Binary alloy on the simple cubic lattice, with V₁, V₂, V₃ and V₅

The infinite simple cubic lattice consists of the integer points (x, y, z), with metric R² = x² + y² + z². Each site has an occupation n = 0 or 1, and H = Σ V nᵢnⱼ, counting each pair once, with couplings labelled by symmetry class. A solute atom has n = 1, and a host atom n = 0.

class | R² | example | pairs per site
1 | 1 | (0,0,0) to (1,0,0) | 3
2 | 2 | (0,0,0) to (1,1,0) | 6
3 | 3 | (0,0,0) to (1,1,1) | 4
5 | 5 | (0,0,0) to (2,1,0) | 12

Bound the least energy per site E₀ at each concentration θ from 0 to 1/4, for (V₁, V₂, V₃, V₅) = (3, 1, 1, −1).

With spatial averages θ = ⟨n⟩ and P = ⟨nᵢnⱼ⟩, the energy per site is E = 3V₁P₁ + 6V₂P₂ + 4V₃P₃ + 12V₅P₅. An inequality that holds in every state of a small cluster can be averaged over all the cluster's symmetry images. That makes it a linear constraint on these moments in any configuration, periodic or not. Below, a, b, c, … are the values on a cluster's sites, in order, and brackets give the classes of their pairs. Coexisting domains of two structures attain the chord between their points (θ, E). Kanamori's method proves a chord to be E₀ by writing E minus the chord as a sum of nonnegative terms.

For (3, 1, 1, −1), E = 9P₁ + 6P₂ + 4P₃ − 12P₅. A search of periodic cells suggests these structures, with moments (θ, P₁, P₂, P₃, P₅):
I: the pure host; (0, 0, 0, 0, 0); E = 0
II: solute atoms only at (0,0,0), with periods (2,0,0), (1,2,0), (1,0,2) (8-site cell, space group I4/mmm); (1/8, 0, 0, 0, 1/24); E = −1/2
III: solute atoms only at (0,0,0), (1,1,0), with periods (2,0,0), (1,2,0), (1,0,2) (8-site cell, space group Fmmm); (1/4, 1/24, 1/24, 0, 1/8); E = −7/8

On the 16-site cluster a (0,0,0), b (1,0,0), c (0,1,0), d (1,1,0), e (2,1,0), f (1,2,0), g (0,0,1), k (1,0,1), l (2,0,1), m (0,1,1), o (2,1,1), p (0,2,1), r (1,2,1), s (1,0,2), t (0,1,2), u (1,1,2), add these lines, whose means follow the arrows:
  6a + 2(o + r + u) + e + f + l + p + s + t → 18θ
  2(de + df + eo + fr + kl + ks + lo + mp + mt + pr + su + tu) + bd + bk + cd + cm + gk + gm → 30P₁
  4(ef + ls + pt) + 2(el + fp + st) + be + bl + cf + cp + do + dr + gs + gt + ko + ku + mr + mu − 2(or + ou + ru) → 24P₂
  2(bo + cr + gu) + er + fo + lu + os + pu + rt → 12P₃
  −(br + bu + co + cu + ds + dt + em + fk + go + gr + kp + lm) − 3(eu + fu + lr + op + ot + rs) − 4(ae + af + al + ap + as + at) → −54P₅
  bf + bs + ce + ct + gl + gp − 2(du + kr + mo) → 0, in a further class 4, with R² = 4
  ep + es + fl + ft + lt + ps − (bp + bt + cl + cs + eg + fg) → 0, in a further class 6, with R² = 6
Over 2¹⁶ states the least sum is 0, so L₁ = 3θ + 5P₁ + 4P₂ + 2P₃ − 9P₅ ≥ 0.
Chord I–II is exact, as E + 4θ = (4/3)L₁ + (7/3)P₁ + (2/3)P₂ + (4/3)P₃ ≥ 0.
On the cube a (0,0,0), b (1,0,0), c (0,1,0), d (1,1,0), e (0,0,1), f (1,0,1), g (0,1,1), k (1,1,1) [ab, ac, ae, bd, bf, cd, cg, dk, ef, eg, fk, gk in class 1; ad, af, ag, bc, be, bk, ce, ck, df, dg, ek, fg in 2; ak, bg, cf, de in 3], the integer N = a+b+c+d+e+f+g+k has ⟨N⟩ = 8θ and ⟨N²⟩ = 8θ + 24P₁ + 24P₂ + 8P₃, so (N−1)(N−2) ≥ 0 gives L₂ = 1 − 8θ + 12P₁ + 12P₂ + 4P₃ ≥ 0.
On a cluster of 17 sites, optimized weights (not listed), checked on all 2¹⁷ states, give L₃ = 11θ + 21P₁ + 10P₂ + 10P₃ − 32P₅ ≥ 0.
Chord II–III is not proved: E − (−3θ − 9/67) = (36/67)L₁ + (9/67)L₂ + (15/67)L₃ + (10/67)P₃ ≥ 0 falls 5/536 short, at moments (19/134, 0, 3/268, 0, 7/134) for which no structure was found.

The formation energies E − 7θ are −11/8 (II) and −21/8 (III). A linear program at fixed θ also bounds E₀, starting from the range that the one-site moment leaves each term alone (Fréchet's inequalities). The table gives its bound at the θ of II and III as larger clusters are admitted, and the worst gap there, relative to the 21/16 by which III beats a random arrangement with the same θ, which has E = 7/16.

θ | 1/8 | 1/4 | gap
each term alone (Fréchet) | −3/2 | −3 | 162%
plus L on ≤ 8 sites | −3/2 | −5/2 | 124%
plus L on ≤ 16 sites | −1/2 | −17/18 | 5.3%
plus L on ≤ 17 sites | −1/2 | −237/268 | 0.71%

The searches whose results were kept took 2 s.